Bounds from closed walks for the Hubbard model on a two-dimensional net with hexagons and four sites per cell at n = 1

Spin-½ electrons move on an infinite two-dimensional lattice with sites A, B, C and D in each cell. Each cell's bonds, with the far end's cell offset in brackets, are of three types:
  α: A–D, A–D(1,1)
  β: B–C, C–B(1,1)
  γ: B–D, A–B(1,0)
Coordination numbers are 3 for A and D, 4 for B, and 2 for C.

  H = −Σ_bonds t T_ij + Σ_sites U d_i,

with T_ij = Σ_σ (c†_iσ c_jσ + h.c.), n_i = n_i↑ + n_i↓ and d_i = n_i↑ n_i↓. Here t = 1 and U = 3. There is n = 1 electron per site, and e is the ground-state energy per site. What do closed walks prove about e and ⟨d⟩?

Bounds are rounded outwards (lower ones down, upper ones up). Gaps come from the printed bounds, as does the percentage after “at least”, which is rounded down.

The Langer–Mattis bound. The lattice is bipartite, so averaging over particle–hole conjugation makes every ⟨n_iσ⟩ = ½. Then b_iσ = (2n_i,−σ − 1)c_iσ has {b, b†} = 1 and ⟨{c, b†}⟩ = 0, so c and b obey Pauli's principle as two orbitals would. Since d = (c†b + b†c)/4 + n_σ/2, H is quadratic in them apart from U/4 per site, and a level ε of the hopping matrix gives the block [[ε, 0.375], [0.375, 0]] for each spin. Filling the negative levels gives
  e ≥ 0.75 − avg √(ε² + 0.5625),
where avg is the mean over that matrix's spectrum. The Fermi sea in a staggered magnetic field ±Δ has ⟨d_i⟩ = ¼ − m_i², m_i being its staggered shift of ⟨n_i↑⟩. With |U|m² ≥ 2Δm − Δ²/|U|,
  e ≤ 0.75 + Δ²/3 − avg √(ε² + Δ²).

At wave vector k the levels solve ε⁴ − (6 + 4 cos(k₁ + k₂))ε² + (2 cos k₁ + 2 cos k₂)ε + 6 + 8 cos(k₁ + k₂) + 2 cos(2k₁ + 2k₂) = 0. Let w count the walks of j steps to each site. Then Σw², averaged over the start, is M_2j = avg ε^2j.
  From A (and likewise D), by j:
    1: 1 on D, B(1,0), D(1,1). Σw² = 3.
    2: 3 on A; 1 on A(−1,−1), C(0,−1), B, C(1,0), D(1,0), A(1,1), B(1,1). Σw² = 16.
    3: 6 on B(1,0); 5 on D, D(1,1); 2 on B(0,−1), C, B(2,1); 1 on C(−1,−1), D(−1,−1), A(−1,0), A(0,−1), A(0,1), A(1,0), C(1,1), D(2,2). Σw² = 106.
    4: 16 on A; 9 on B, B(1,1); 8 on A(−1,−1), C(0,−1), C(1,0), D(1,0), A(1,1); 3 on D(0,−1), D(2,1); 2 on C(−1,−2), B(−1,−1), D(0,1), C(2,1), B(2,2); 1 on A(−2,−2), D(−1,0), B(1,−1), D(1,2), B(2,0), A(2,2). Σw² = 782.
    5: 40 on B(1,0); 33 on D, D(1,1); 21 on B(0,−1), B(2,1); 18 on C; 12 on 4 sites; 11 on 4 sites; 3 on 6 sites; 2 on 4 sites; 1 on 8 sites. Σw² = 6122.
  From B, by j:
    1: 1 on C(−1,−1), A(−1,0), C, D. Σw² = 4.
    2: 4 on B; 1 on A(−1,−1), B(−1,−1), D(−1,0), A, D(0,1), B(1,1). Σw² = 22.
    3: 6 on A(−1,0), D; 5 on C(−1,−1), C; 2 on A(−2,−1), D(−1,−1), A(0,1), D(1,1); 1 on C(−2,−2), B(−1,0), B(0,−1), B(0,1), B(1,0), C(1,1). Σw² = 144.
    4: 22 on B; 10 on B(−1,−1), B(1,1); 9 on 4 sites; 2 on 6 sites; 1 on 10 sites. Σw² = 1042.
    5: 40 on A(−1,0), D; 32 on C(−1,−1), C; 21 on 4 sites; 13 on 4 sites; 11 on C(−2,−2), C(1,1); 3 on 8 sites; 2 on D(−1,1), A(0,−1); 1 on 6 sites. Σw² = 8016.
  From C, by j:
    1: 1 on B, B(1,1). Σw² = 2.
    2: 2 on C; 1 on C(−1,−1), A(−1,0), D, A(0,1), C(1,1), D(1,1). Σw² = 10.
    3: 5 on B, B(1,1); 2 on A, D(0,1); 1 on A(−1,−1), B(−1,−1), D(−1,0), A(1,1), D(1,2), B(2,2). Σw² = 64.
    4: 10 on C; 8 on A(−1,0), D, A(0,1), D(1,1); 6 on C(−1,−1), C(1,1); 2 on A(−2,−1), D(−1,−1), B(0,1), B(1,0), A(1,2), D(2,2); 1 on C(−2,−2), B(−1,0), B(0,−1), B(1,2), B(2,1), C(2,2). Σw² = 458.
    5: 32 on B, B(1,1); 18 on A, D(0,1); 11 on 6 sites; 3 on 4 sites; 2 on 6 sites; 1 on 10 sites. Σw² = 3492.
Carried on to j = 6, this gives M_2 = (2 × 3 + 4 + 2)/4 = 3, M_4 = (2 × 16 + 22 + 10)/4 = 16, M_6 = (2 × 106 + 144 + 64)/4 = 105, M_8 = (2 × 782 + 1042 + 458)/4 = 766, M_10 = 5938 and M_12 = 47851.

In x = ε², the square root has negative even derivatives and positive odd ones. So Gauss's quadrature overestimates its mean, and Radau's, with an extra node at x = 0, underestimates it.
  One Gauss node, at M_2: e ≥ 0.75 − √(3 + 0.5625) ≥ −1.1375.
  One Radau node, at M_4/M_2 = 16/3 with weight M_2²/M_4 = 0.5625, and Δ = 1: 0.75 + 1/3 − (0.4375) × 1 − (0.5625)√(16/3 + 1) gives e ≤ −0.7697.
More nodes are zeros of the orthogonal polynomials P_(j+1) = εP_j − a_j P_(j−1), with a_j = 3, 7/3, 59/21, 963/413, 43463/18939, ≈2.7678. Numbers marked ≈ are rounded from exact fractions, which the later steps use. Each sum is of weight × square root, and its bound is certified from unrounded values.
  Gauss, to M_6: 7x² − 57x + 59 = 0 at 1.21697 and 6.92589; 0.68768 × 1.33397 + 0.31232 × 2.73649 ≈ 1.77201, so e ≥ −1.0221.
  Radau, to M_8, Δ = 0.85: 59x² − 618x + 1231 = 0 at 2.67511 and 7.79947; 0.26076 × 0.85000 + 0.53971 × 1.84326 + 0.19953 × 2.91924 ≈ 1.79895, so e ≤ −0.8081.
  Gauss, to M_10: 321x³ − 4099x² + 12696x − 6209 = 0 at 0.599717, 3.900218 and 8.269535; 0.463918 × 1.078062 + 0.391679 × 2.112515 + 0.144403 × 2.971874 ≈ 1.756708, so e ≥ −1.0068.
  Radau, to M_12, Δ = 0.82: 6209x³ − 96471x² + 425584x − 478661 = 0 at 1.72311, 5.18427 and 8.62991; 0.19534 × 0.82000 + 0.44165 × 1.54774 + 0.25939 × 2.42006 + 0.10362 × 3.04997 ≈ 1.78752, so e ≤ −0.8133.
Walks of 16 steps give −1.0032 ≤ e ≤ −0.8144, and of 24 steps give −1.0021 ≤ e ≤ −0.8147, and of 32 steps give −1.0020 ≤ e ≤ −0.8148, in <0.1 s. By Radau's rule the lower formula is at most −1.0019.

Anderson's bound instead spreads one cell of H − μN over equivalent terms of an operator h on the sites A00 B00 C00 A11 B11 D11, numbered from 1, and takes its lowest level over all particle numbers. Sites are named by position, so B10 is site B of cell (1,0). The best weights, at μ = 1.5, round to
  h = −2(T_16 + T_46)/2 − 0.67 T_23 − 1.33 T_35 − 2 T_56 + 6 d_6 − 0.15 d_2 + 3.15 d_5 + 3 d_3 − 3 n_6 + 0.08 n_2 − 1.58 n_5 − 1.5 n_3.
With 0, 1, 2, … electrons the lowest levels are about 0.00, −4.87, −8.38, −9.94, −10.772, −10.772, −10.772, −10.770, −10.767, −9.93, −8.37, −4.86, 0.00. The proved minimum gives e ≥ [−10.7724 + 1.5 × 4]/4 = −1.1931. A separate certificate, not shown, has less rounded coefficients, and its own minimum over all particle numbers gives −1.1926.
Below, U varies, and the best bounds' gap is relative to |upper bound|.
U | Langer–Mattis | cluster | upper bound | gap
0.75 | −1.3508 | −1.6377 | −1.3190 | 2.4%
1.5 | −1.2149 | −1.4740 | −1.1372 | 6.8%
3 | −1.0020 | −1.1926 | −0.8148 | 23%
6 | −0.7225 | −0.7951 | −0.4705 | 54%
12 | −0.4443 | −0.4277 | −0.2459 | 74%
The cluster is better at U = 12. At large U the two formulas tend to −6/|U| and −3/|U|.

At U = 3, a Hartree–Fock state in a doubled cell (local spins up to 0.33, hardly any net spin) improves the upper bound to −0.8204, so at least 2% of the gap between the two 32-step bounds lies on the upper side. Thus −1.0020 ≤ e ≤ −0.8204. The lower bound comes from walks of 32 steps, by a separate certificate that is not shown. Since e is concave in U with slope ⟨d⟩, the chord to U = 12 gives ⟨d⟩ ≥ (−0.4277 + 0.8204)/9 ≥ 0.043, and that to U = 0 gives ⟨d⟩ ≤ (−0.8204 + 1.5181)/3 ≤ 0.233. The bound −1.5181 at U = 0 is from the same Gauss rule. Uncertified, the 32-step lower bound's slope is 0.122, and the best trial state has 0.180.